Lowest level of a dodecomino with free and hard walls

· · · A · ·
· · B C D ·
· E F G H I
J K L · · ·

In the union of these 12 unit squares, a particle has the energy ∫|∇ψ|² + ∮αψ², so that ∂ψ/∂n + αψ = 0 on the boundary. Here α = ∞ (hard, ψ = 0) along the bottom of JKL and the top of B; and α = 0 (free, or Neumann) on every other wall. Bound the lowest eigenvalue λ, in the continuum. How does λ respond to a change of one wall?

Bounds are rounded outwards (lower ones down, upper ones up). Gaps come from the printed bounds.

Along a straight run of squares, the energy per unit probability is at least the lowest level of an interval with the same length and end coefficients.

direction | runs | length | α at the ends | level ≥
along x | A | 1 | 0, 0 | 0
along x | BCD, JKL | 3 | 0, 0 | 0
along x | EFGHI | 5 | 0, 0 | 0
along y | ACG | 3 | 0, 0 | 0
along y | BFL | 3 | ∞, ∞ | 1.096
along y | DH | 2 | 0, 0 | 0
along y | EK | 2 | 0, ∞ | 0.616
along y | I | 1 | 0, 0 | 0
along y | J | 1 | 0, ∞ | 2.467

No square's two runs are cheaper than A's, so slicing gives only λ ≥ 0.

From above, try a piecewise bilinear ψ with these corner values:

 ·  ·  ·  6  4  ·  ·
 ·  ·  0  0  9 13  ·
 ·  3  3  6 11 16 20
 0  1  3  6 13 18 20
 0  0  0  0  ·  ·  ·

Summed over A to L, ∫|∇ψ|² = (196 + 144 + 406 + 160 + 16 + 54 + 226 + 174 + 64 + 4 + 34 + 144)/6 = 811/3 and ∫ψ² = (880 + 252 + 1720 + 5482 + 232 + 756 + 3028 + 7656 + 12352 + 4 + 52 + 252)/36 = 16333/18. So λ ≤ 4866/16333 ≤ 0.2980.

Hersch's method gives each shared edge its own number p, and adds p∫ψ² over that edge to the energy on one side and −p∫ψ² on the other, which changes nothing in total. Each square then separates into intervals with these Robin coefficients at their ends (α at walls), and λ is at least the lowest square's level. The table gives each interval's two coefficients and its ground state, with rounded constants and coordinates measured within the square, and adds up the exact levels, each rounded down.

square | x ends: ground state | y ends: ground state | level ≥
A | (0, 0): 1 | (0.19, 0): cos(0.423(1−y)) | 0.178
B | (0, −1.28): cosh(1.43x) | (−0.11, ∞): sin(1.50(1−y)) | −2.057 + 2.242 = 0.185
C | (1.28, −0.29): sin(0.679x + 0.49) | (−0.08, −0.19): cosh(0.529y − 0.15) | 0.461 − 0.280 = 0.181
D | (0.29, 0): cos(0.514(1−x)) | (−0.08, 0): cosh(0.287(1−y)) | 0.264 − 0.083 = 0.181
E | (0, −0.46): cosh(0.735x) | (0.97, 0): cos(0.851(1−y)) | −0.540 + 0.723 = 0.183
F | (0.46, −0.77): cosh(0.858x + 0.60) | (1.08, 0.11): cos(0.959y − 0.84) | −0.737 + 0.919 = 0.182
G | (0.77, −0.37): sin(0.319x + 0.39) | (0, 0.08): cos(0.279y) | 0.101 + 0.077 = 0.178
H | (0.37, −0.19): cos(0.322x − 0.86) | (0, 0.08): cos(0.279y) | 0.103 + 0.077 = 0.180
I | (0.19, 0): cos(0.423(1−x)) | (0, 0): 1 | 0.178
J | (0, −1.37): cosh(1.51x) | (∞, 0): sin(πy/2) | −2.282 + 2.467 = 0.185
K | (1.37, −0.52): sin(0.327x + 0.23) | (∞, −0.97): sin(0.299y) | 0.107 + 0.089 = 0.196
L | (0.52, 0): cos(0.664(1−x)) | (∞, −1.08): sinh(0.494y) | 0.441 − 0.244 = 0.197

Hence λ ≥ 0.178, set by A, G and I. Subdividing tightens this. Each row below uses the optimal p on its grid for the lower bound, and Rayleigh–Ritz with piecewise biquadratic functions for the upper one. Graded parts grow as 1:3:5:… from both ends.

parts per side | numbers p | functions | lower | upper | gap/upper | time
1 | 14 | 59 | 0.180 | 0.254 | 29% | 5 ms
2 equal | 76 | 215 | 0.197 | 0.244 | 19% | 10 ms
4 graded | 344 | 815 | 0.214 | 0.236 | 9.3% | 30 ms
8 graded | 1456 | 3167 | 0.2231 | 0.2319 | 3.8% | 0.1 s
16 graded | 5984 | 12479 | 0.2269 | 0.2305 | 1.6% | 0.5 s

With a single wall changed, the same two methods give these enclosures of λ, for seven of the 16 walls.

wall | α | lower | upper
bottom of JKL | ∞ → 0 | 0.1108 | 0.1135
top of B | ∞ → 0 | 0.09395 | 0.09407
right of I | 0 → ∞ | 0.460 | 0.474
right of D | 0 → ∞ | 0.598 | 0.627
top of E | 0 → ∞ | 0.2397 | 0.2454
left of B | 0 → ∞ | 0.2421 | 0.2476
top of J | 0 → ∞ | 0.2275 | 0.2329